Building Bazley's bound for ¹A₁, ³T₂ and ¹T₂ in He₄⁶⁺ (regular tetrahedron, R = 0.8 bohr)

Two electrons move in the continuum around fixed nuclei: He(1), He(2), He(3) and He(4) form a regular tetrahedron of edge R, where R = 0.8. In atomic units Ĥ = h₁ + h₂ + 1/r₁₂, with h = −∇²/2 − 2/r_He(1) − 2/r_He(2) − 2/r_He(3) − 2/r_He(4). Energies omit the nuclear repulsion, 6·4/0.8 = 30. The point group is Td, with He(1) at (0.28, 0.28, 0.28), He(2) at (−0.28, −0.28, 0.28), He(3) at (0.28, −0.28, −0.28) and He(4) at (−0.28, 0.28, −0.28). In each of the sectors ¹A₁ (totally symmetric), ³T₂ (transforming like z) and ¹T₂, the levels are E₀ ≤ E₁ ≤ …, with each multiplet counted once. Which configurations carry the lower bound on E₀?

Bounds are rounded outwards (lower ones down, upper ones up). Gaps and percentages come from the printed numbers.

The states of h below −1.68 are counted by the eigenvalues above 1 of its Birman–Schwinger kernel. Expanding that in 2024 Sturmians, with a bound on the rest, shows that eigenvalue number 30 is at most 0.929, so there are only 29: 4×a₁ + 6×t₂ + 2×e + t₁. Gaussian orbitals |i⟩ approximate those, and 2×a₁ + 2×t₂ + e more, marked °, allow for correlation. Bounds on their residuals prove h ≥ Σ eᵢ|i⟩⟨i| − 1.68(1 − P), where P projects on all 39. These are the main ones used below, with their radius about the centre of charge and their e:

orbital | √⟨r²⟩ | e
1a₁ | 0.591 | −10.920
1t₂ | 0.849 | −6.778
2a₁ | 1.43 | −4.444
2t₂ | 1.42 | −3.602
3t₂ | 1.9 | −3.090
3a₁ | 2.7 | −2.376
6t₂ | 3.4 | −1.791
5a₁° | 1.8 | −1.052
7t₂° | 1.7 | −0.575
8t₂° | 1.7 | −0.149

Without repulsion a configuration has its bare energy, the sum of its e. A state with an electron outside P is only known to lie above −10.920 − 1.68 = −12.600, a ceiling on every bound from these orbitals. Bazley's projection restores part of the repulsion: by Cauchy–Schwarz, 1/r₁₂ is at least the operator that is (Q r₁₂ Q)⁻¹ on a set Q of configurations and 0 elsewhere, so that replacement lowers every level. A bound is set either by an eigenvalue of the matrix inside Q or by something left outside. Q starts from the lowest configuration. Each later step adds the lowest one outside if that holds the bound down, and otherwise the one that gains most at that step. The first few give a certificate: with their bare energies D on a diagonal and a rounded matrix M ≥ Q r₁₂ Q, completing squares in D + M⁻¹ − x leaves as many negative ones as there are eigenvalues below x. That is done with the exact M⁻¹ and shown rounded, without terms under 0.0005, and rounding M and x can leave it a little below the table's row for the same configurations. The conclusions use each table's last row, and not these short certificates.

¹A₁ has 6·7/2 (a₁⊗a₁) + 8·9/2 (t₂⊗t₂) + 3·4/2 (e⊗e) + 1·2/2 (t₁⊗t₁) = 64 configurations. From above, 64 correlated Gaussians give −20.2443, which leaves 1.5957 to recover from bare (1a₁)².

added to Q | its bare energy | bound set by | E₀ ≥ | recovered
(1a₁)² | −10.920 − 10.920 = −21.840 | Q's matrix | −20.536 | 81.7%
(1t₂)² | −6.778 − 6.778 = −13.556 | Q's matrix | −20.470 | 85.9%
1a₁ 2a₁ | −10.920 − 4.444 = −15.364 | Q's matrix | −20.437 | 87.9%
1a₁ 5a₁° | −10.920 − 1.052 = −11.972 | Q's matrix | −20.421 | 88.9%
1a₁ 3a₁ | −10.920 − 2.376 = −13.296 | Q's matrix | −20.398 | 90.4%
1t₂ 8t₂° | −6.778 − 0.149 = −6.927 | Q's matrix | −20.387 | 91.1%
1t₂ 3t₂ | −6.778 − 3.090 = −9.868 | Q's matrix | −20.371 | 92.1%
all 64 |  | Q's matrix | −20.315 | 95.6%

For the first three, with x = −20.44:

rows of M | rows of M⁻¹, to four decimals | diagonal of D + M⁻¹ − x
0.768  −0.209  −0.199 | 1.4140  0.2556  0.1636 | 0.0140
−0.209  1.034  0.191 | 0.2556  1.0379  −0.1036 | 7.9219
−0.199  0.191  1.422 | 0.1636  −0.1036  0.7400 | 5.8160

The quadratic form is about 7.922(v₂ + 0.032v₁ − 0.013v₃)² + 5.815(v₃ + 0.029v₁)² + 0.0010v₁². Outside Q nothing is below 1a₁ 3a₁ at −13.296, so E₀ ≥ −20.44, against the table's −20.437.

³T₂ has 6·8 (a₁⊗t₂) + 8·7/2 (t₂⊗t₂) + 8·3 (t₂⊗e) + 8·1 (t₂⊗t₁) + 3·1 (e⊗t₁) = 111 configurations. From above, 128 correlated Gaussians give −16.6526, which leaves 1.0454 to recover from bare 1a₁ 1t₂.

added to Q | its bare energy | bound set by | E₀ ≥ | recovered
1a₁ 1t₂ | −10.920 − 6.778 = −17.698 | Q's matrix | −16.768 | 89.0%
1t₂ 2a₁ | −6.778 − 4.444 = −11.222 | Q's matrix | −16.750 | 90.7%
1a₁ 3t₂ | −10.920 − 3.090 = −14.010 | Q's matrix | −16.738 | 91.8%
1a₁ 8t₂° | −10.920 − 0.149 = −11.069 | Q's matrix | −16.731 | 92.5%
1a₁ 6t₂ | −10.920 − 1.791 = −12.711 | Q's matrix | −16.723 | 93.3%
1t₂ 5a₁° | −6.778 − 1.052 = −7.830 | Q's matrix | −16.718 | 93.7%
1t₂ 3a₁ | −6.778 − 2.376 = −9.154 | Q's matrix | −16.710 | 94.5%
all 111 |  | Q's matrix | −16.668 | 98.5%

For the first three, with x = −16.74:

rows of M | rows of M⁻¹, to four decimals | diagonal of D + M⁻¹ − x
1.076  −0.194  −0.180 | 0.9634  0.1100  0.0849 | 0.0054
−0.194  1.613  0.112 | 0.1100  0.6351  −0.0271 | 6.1531
−0.180  0.112  1.897 | 0.0849  −0.0271  0.5368 | 3.2668

The quadratic form is about 6.153(v₂ + 0.018v₁ − 0.004v₃)² + 3.267(v₃ + 0.026v₁)² + 0.0012v₁². Outside Q nothing is below 1a₁ 2t₂ at −14.522, so E₀ ≥ −16.74, against the table's −16.738.

¹T₂ has 6·8 (a₁⊗t₂) + 8·9/2 (t₂⊗t₂) + 8·3 (t₂⊗e) + 8·1 (t₂⊗t₁) + 3·1 (e⊗t₁) + 1·2/2 (t₁⊗t₁) = 120 configurations. From above, 128 correlated Gaussians give −16.2226, which leaves 1.4754 to recover from bare 1a₁ 1t₂.

added to Q | its bare energy | bound set by | E₀ ≥ | recovered
1a₁ 1t₂ | −10.920 − 6.778 = −17.698 | Q's matrix | −16.499 | 81.3%
1a₁ 3t₂ | −10.920 − 3.090 = −14.010 | Q's matrix | −16.465 | 83.6%
1a₁ 8t₂° | −10.920 − 0.149 = −11.069 | Q's matrix | −16.440 | 85.3%
1a₁ 6t₂ | −10.920 − 1.791 = −12.711 | Q's matrix | −16.415 | 87.0%
1t₂ 2t₂ | −6.778 − 3.602 = −10.380 | Q's matrix | −16.398 | 88.1%
1t₂ 7t₂° | −6.778 − 0.575 = −7.353 | Q's matrix | −16.386 | 88.9%
(1t₂)² | −6.778 − 6.778 = −13.556 | Q's matrix | −16.374 | 89.7%
all 120 |  | Q's matrix | −16.301 | 94.7%

For the first three, with x = −16.442:

rows of M | rows of M⁻¹, to four decimals | diagonal of D + M⁻¹ − x
0.834  −0.227  −0.133 | 1.2710  0.1753  0.1521 | 0.0150
−0.227  1.885  −0.276 | 0.1753  0.5701  0.1263 | 3.0021
−0.133  −0.276  1.430 | 0.1521  0.1263  0.7378 | 6.1108

The quadratic form is about 6.111(v₃ + 0.025v₁ + 0.021v₂)² + 3.000(v₂ + 0.057v₁)² + 0.0013v₁². Outside Q nothing is below 1a₁ 2t₂ at −14.522, so E₀ ≥ −16.442, against the table's −16.440.

Taking out of the full Q every configuration with an orbital of one symmetry lowers the bounds by:

orbitals | ¹A₁ | ³T₂ | ¹T₂
a₁ | 1.525 (to bare (1a₁)²) | 1.030 (to bare 1a₁ 1t₂) | 1.397 (to bare 1a₁ 1t₂)
t₂ | 0.117 | 1.030 (to bare 1a₁ 1t₂) | 1.397 (to bare 1a₁ 1t₂)
e | 0.004 | 0.011 | 0.028
t₁ | under 0.001 | under 0.001 | under 0.001

The full bounds took 51 s. In the vector that attains each (uncertified), the slack comes from the projected repulsion and from replacing h by e. Those two parts reach from the unrounded bound up to that vector's own true energy, and so need not add up to the gap to the Gaussians' upper bound. That gap is also given relative to the ionization energy (the ion's ground energy, from a separate trial function, less this level's upper bound: −10.920 + 20.244 = 9.324 for ¹A₁, −10.920 + 16.652 = 5.732 for ³T₂, −10.920 + 16.222 = 5.302 for ¹T₂).

sector | leading weights | true − projected repulsion | ⟨h₁ + h₂⟩ − bare | gap
¹A₁ | (1a₁)² 0.994, 1a₁ 2a₁ 0.0024, (1t₂)² 0.0020 | 1.5533 − 1.4782 = 0.0751 | 0.0021 | 0.0707 (0.76%)
³T₂ | 1a₁ 1t₂ 0.996, 1a₁ 3t₂ 0.0015, 1t₂ 2a₁ 0.00061 | 1.0249 − 1.0110 = 0.0139 | 0.0020 | 0.0154 (0.27%)
¹T₂ | 1a₁ 1t₂ 0.986, 1a₁ 3t₂ 0.0068 | 1.4169 − 1.3333 = 0.0836 | 0.0053 | 0.0784 (1.5%)